A spin glass with unequal bonds on the honeycomb lattice, repeating every 24 sites

The infinite honeycomb lattice consists of the integer points (x, y) with x − y not divisible by 3, with metric R² = x² + xy + y². Spins σ = ±1 have H = −Σ J σσ′, with bonds on the pairs at R² = 1. The couplings have periods (4,4) and (−3,6). A cell's sites are a (1,0), b (0,1), c (2,1), d (0,2), e (1,2), f (3,2), g (−1,3), h (1,3), i (2,3), j (4,3), k (−1,4), l (0,4), m (2,4), n (3,4), o (−2,5), p (0,5), q (1,5), r (3,5), s (−1,6), t (1,6), u (2,6), v (0,7), w (2,7), x (1,8). Two letters name a bond, which may cross into the next cell. Unless listed, J = 1.

Sample 1: J = −1 on bd, ce, de, pq, ps; J = −2 on jn, kl, ru; J = 2 on fi, hi, jx; J = −3 on dg, ko; J = 3 on ao, fv, fx, gw, lp, nr, qt, tu.
Sample 2: J = −1 on ps; J = −2 on bd, pq; J = 2 on ao, gw, hl, lp; J = −3 on fv, qt, ru; J = 3 on br, eh, fx, gk, tv.
Sample 3: J = −1 on fv, gk, mq, tu, uw, wx; J = 2 on de, nr, qt, tv; J = −3 on cs, dg, jn; J = 3 on ab, ao, br, ce, fi, gw, hl, im, lp, mn.
Sample 4: J = −1 on cv, eh, fi, gk, im, jn, jo, uw; J = −2 on kl; J = 2 on ab, bd, br, cs, jx, lp, tv, wx; J = 3 on ce, de, ko, ps, qt.

Bound each sample's ground-state energy per cell, E₀, over all configurations of the infinite lattice.

Per cell, E = −S + 2W, where S is the sum of the strengths |J|, and W is that sum over the broken (positive) terms. A loop with a negative product of J is frustrated: it must break a bond. If such loops are weighted so that those through each term add to at most its strength, their total weight is at most W. Those tried here repeat no letter, and loops must close in the infinite lattice.

Sample 1 has S = 62. Its shortest candidates have 6 terms (abdecs, abrnjo, aoklps, bdgwur, cehifv, dehlkg, fimnjx, gkojxw, himqpl, mnrutq), and the best weights give W ≥ 11/2. Breaking as, eh, jo, uw in every cell and im, mn, mq in 1/2 of the cells would pay for these, but gives bdgwxfvtur no break. Allowing up to 10, 12 terms (20, 36 candidates) gives 11/2, 6.
The certificate puts weight 1 on aoklps, bdgwur, cehifv, gkojxw; 1/2 on fimnjx, himqpl, mnrutq, fihlpqturnjx. So E₀ ≥ −62 + 2·6 = −50.
Setting σ = +1 only on a, b, d, l, n, o, p, r breaks as, bd, ce, hl, jo, mn, so W = 6 and E₀ = −50. The shortest loops proved 92% of W. A ground state can break terms with spare strength only at zero density, and here these are ab, ao, cs, de, dg, fv, fx, gw, jn, kl, ko, lp, nr, qt, tu, tv.

Sample 2 has S = 58. Its shortest candidates have 6 terms (abdecs, aoklps, cehifv, cspqtv, fvtuwx, himqpl), and the best weights give W ≥ 7/2. Breaking hi, tu in every cell and as, cs, ps in 1/2 of the cells would pay for these, but gives fvtqmnruwx no break. Allowing up to 10 terms (22 candidates) gives 4.
The certificate puts weight 1/2 on aoklps, abdecs, cspqtv, cehifv, himqpl, bdgwxfvtur, fvtqmnruwx, fvtuwgkojx. So E₀ ≥ −58 + 2·4 = −50.
Setting σ = −1 only on c, d, e, g, h, k, l, p, t, u, v, w breaks cs, hi, ko, wx, so W = 4 and E₀ = −50. The shortest loops proved 88% of W.

Sample 3 has S = 66. Its shortest candidates have 6 terms (abdecs, abrnjo, cehifv, cspqtv, fimnjx, himqpl), and the best weights give W ≥ 9/2. Breaking as, fx, jo in every cell and cv, hi, pq in 1/2 of the cells would pay for these, but gives abdecsplko no break. Allowing up to 10 terms (24 candidates) gives 5.
The certificate puts weight 1 on abrnjo, fimnjx, himqpl, abdecsplko, abruwgdecs. So E₀ ≥ −66 + 2·5 = −56.
Setting σ = +1 only on f, g, i, m, n, r, s, u, x, and reversing all spins with each step of (4,4), breaks as, hi, jo, jx, ps, so W = 5 and E₀ = −56. The shortest loops proved 90% of W. Strength is spare on ao, br, ce, cs, cv, dg, eh, fi, fv, gk, gw, hl, im, jn, lp, mn, nr, qt, tu, tv, wx.

Sample 4 has S = 55. Its shortest candidates have 6 terms (aoklps, bdgwur, cehifv, cspqtv, dehlkg, fimnjx, fvtuwx, himqpl), and the best weights give W ≥ 9/2. Breaking ao, cv in every cell and dg, fx, hl, im, uw in 1/2 of the cells would pay for these, but gives abrnjoklps no break. Allowing up to 10 terms (26 candidates) gives 5.
The certificate puts weight 1/2 on aoklps, bdgwur, cspqtv, cehifv, dehlkg, fvtuwx, fimnjx, himqpl, abdecsplko, abrnjoklps. So E₀ ≥ −55 + 2·5 = −45.
Setting σ = +1 only on h, i, k, o breaks ao, cv, hl, jn, uw, so W = 5 and E₀ = −45. The shortest loops proved 90% of W. Strength is spare on ab, bd, br, ce, cs, de, gk, gw, jo, jx, ko, mn, mq, nr, ps, qt, ru, tu, tv, wx.

All this took 0.7 s.